A Delsarte–Yudin test of 8 mutually unbiased bases in dimension 7 as a ground state of exp(−r²) on ℂP⁶

N = 56 pure states of a system with 7 levels act as classical particles. Unit vectors x and y have the distance r = √(1 − |⟨x,y⟩|²). The energy E sums exp(−r²) over all 1540 pairs, and E₀ is its minimum. The candidate is all 8 mutually unbiased bases that are known to exist here.

Bounds are rounded outwards (lower ones down, upper ones up).

A vector is orthogonal to the 6 others of its basis, and has squared overlap 1/7 with the 49 in other bases.

With t = |⟨x,y⟩|², a pair has f(t) = exp(t − 1). The zonal polynomials of ℂP⁶ are P₁ = (7t − 1)/6, P₂ = (36t² − 16t + 1)/21, P₃ = (165t³ − 135t² + 27t − 1)/56, … Decimals are calculated from unrounded values, and then rounded.
t | partners n | f | P₁ | P₂ | P₃
0 | 6 | 0.3678794412 | −1/6 | 1/21 | −1/56
1/7 | 49 | 0.4243728457 | 0 | −9/343 | 25/2401
So E/N = ½ Σ n f = 11.50077304. The candidate's structure factors S_k = 1 + Σ n P_k are S₁ = 0, S₂ = 0, S₃ = 275/196, so it's a 2-design. Any configuration's S_k are sums of squares, and for h = Σ c_k P_k,
2E/N = 56c₀ − h(1) + Σ n (f − h) + Σ_(k≥1) c_k S_k.
A bound needs h ≤ f and c₁, c₂, … ≥ 0.

Equality needs h to touch f at each of the candidate's values of t, tangentially except at 0. That takes degree 2, which the design's strength covers. The divided differences of f at 0, 1/7, 1/7 are
order 0: 0.3678794412, 0.4243728457, 0.4243728457
order 1: 0.3954538315, 0.4243728457
order 2: 0.202433099
Newton's products expand as
t = 1/7 + (6/7) P₁
t(t − 1/7) = 3/196 + (38/147) P₁ + (7/12) P₂
So h = 0.4274713115 + 0.3912900717 P₁ + 0.1180859744 P₂. The slack f − h = t(t − 1/7)² f⁽³⁾(ξ)/6 is nonnegative, like every derivative of f.

Hence E₀/N ≥ (56c₀ − h(1))/2 ≈ (56 × 0.4274713115 − 0.936847358)/2. Both slack sums vanish exactly on the candidate, so it is a ground state, and 11.500773 ≤ E₀/N ≤ 11.500774. Newton's products have no negative coefficient on P₁, P₂, …, so the proof works for every f with nonnegative derivatives: the candidate is universally optimal in Cohn and Kumar's sense.

Lower degrees give 11.489 (degree 1, contacts at 0.127).